Flux 0 or π in the spinless t–V model on a chain with triangles, four-rings and four sites per cell

Spinless fermions move on an infinite one-dimensional lattice with sites A, B, C and D in each cell. Each cell's bonds, with the far end's cell offset in brackets, are of five types:
  α: A–B, A–D
  β: A–C
  γ: B–D
  δ: A–A(1)
  ζ: C–C(1)
Coordination numbers are 5 for A, 2 for B and D, and 3 for C.

  H = Σ_bonds [−t T_ij + V n_i n_j],

with T_ij = c†_i c_j + h.c. and n_i = c†_i c_i. Here t = 1 and V = 0.5. In a second model t has the opposite sign on B–D, in every cell. Which has the lower ground-state energy per site e, at n = 1/8, 1/4, 1/2, 5/8 and 3/4 fermions per site?

Bounds are rounded outwards (lower ones down, upper ones up). Gaps come from the printed numbers.

Only the product of signs around a ring matters. The mean diagonal element of the k-th power of the matrix −t_ij sums closed walks of k steps. For k = 2 to 5 it is 3, −1.5, 20 and −15 in the first model, and 3, 1.5, 20 and 15 in the second, so rings of three sites tell them apart.

Lower bounds come from Anderson's argument. In a symmetry-averaged state equivalent terms have equal means, so one cell of H − μ Σ n_i has the same mean as any cluster operator h with the same total coefficient for each type of term. That mean is at least the lowest level of h over all particle numbers. The equivalent sites are B ~ D. In the second model the symmetries may change signs of c, so within a type a hopping on a reversed bond counts with a minus sign. The coefficients are optimized on the sites A0 B0 C0 D0 A1 C1, and then on A0 C0 A1 B1 C1 D1 A2 B2 C2 D2 A3 C3 C4, in 3 s a point. Sites are named by position, so B1 is site B of cell 1. Upper bounds are from matrix-product states of bond dimension up to 56. The gap between the two is given relative to the energy that the upper bound gains over uncorrelated sites, filled at random.

For the first model at n = 1/2, with sites numbered from 1 as listed, the coefficients on six sites, at μ = 1.69, round to
  h = −2(T_12 + T_14)/2 − 0.53 T_13 − 0.47 T_56 − T_24 − T_15 − T_36 + (n_1 n_2 + n_1 n_4)/2 + 0.48 n_1 n_3 + 0.02 n_5 n_6 + 0.5 n_2 n_4 + 0.5 n_1 n_5 + 0.5 n_3 n_6 − 1.52 n_1 − 0.17 n_5 − 3.38(n_2 + n_4)/2 − 0.96 n_3 − 0.73 n_6.
With 0, 1, 2, … fermions the lowest levels are about 0.00, −3.78, −5.68, −6.300, −6.297, −5.73, −3.76. The proved minimum gives e ≥ [−6.2996 + 1.69 × 2]/4 = −0.7299.

For the second, the coefficients on six sites, at μ = −0.68, round to
  h = −2(T_12 + T_14)/2 − 0.53 T_13 − 0.47 T_56 + T_24 − T_15 − T_36 + (n_1 n_2 + n_1 n_4)/2 + 0.44 n_1 n_3 + 0.06 n_5 n_6 + 0.5 n_2 n_4 + 0.5 n_1 n_5 + 0.5 n_3 n_6 + 0.38 n_1 + 0.3 n_5 + 1.36(n_2 + n_4)/2 + 0.24 n_3 + 0.44 n_6.
The levels are about 0.00, −1.38, −1.631, −1.632, −0.54, 1.59, 5.72. The proved minimum gives e ≥ [−1.6322 − 0.68 × 2]/4 ≥ −0.7481.

The table's other lower bounds, including all those on 13 sites, come from separate certificates that are not shown. Unless stated otherwise, what follows uses the better lower bound in each row.
n | model | lower bound, 6 sites | lower bound, 13 sites | upper bound | uncorrelated sites | gap
1/8 | first | −0.4352 | −0.3802 | −0.3644 | 0.0117 | 4.2%
1/8 | second | −0.4078 | −0.3355 | −0.3173 | 0.0117 | 5.5%
1/4 | first | −0.6673 | −0.5909 | −0.5714 | 0.0469 | 3.2%
1/4 | second | −0.5615 | −0.4554 | −0.4261 | 0.0469 | 6.2%
1/2 | first | −0.7299 | −0.5872 | −0.5608 | 0.1875 | 3.5%
1/2 | second | −0.7481 | −0.6117 | −0.5844 | 0.1875 | 3.5%
5/8 | first | −0.5161 | −0.3800 | −0.3563 | 0.2930 | 3.7%
5/8 | second | −0.6428 | −0.5304 | −0.5140 | 0.2930 | 2.0%
3/4 | first | −0.2868 | −0.1648 | −0.1394 | 0.4219 | 4.5%
3/4 | second | −0.3464 | −0.2609 | −0.2400 | 0.4219 | 3.2%

The second energy minus the first lies, at
  n = 1/8: between −0.3355 + 0.3644 = 0.0289 and −0.3173 + 0.3802 = 0.0629, so the first model is lower.
  n = 1/4: between −0.4554 + 0.5714 = 0.116 and −0.4261 + 0.5909 = 0.1648, so the first model is lower.
  n = 1/2: between −0.6117 + 0.5608 = −0.0509 and −0.5844 + 0.5872 = 0.0028, so these bounds do not decide. The trial energies differ by −0.0236.
  n = 5/8: between −0.5304 + 0.3563 = −0.1741 and −0.5140 + 0.3800 = −0.134, so the second model is lower.
  n = 3/4: between −0.2609 + 0.1394 = −0.1215 and −0.2400 + 0.1648 = −0.0752, so the second model is lower.
The 6-site bounds already decide n = 1/4. By continuity the two energies cross between n = 1/4 and 5/8.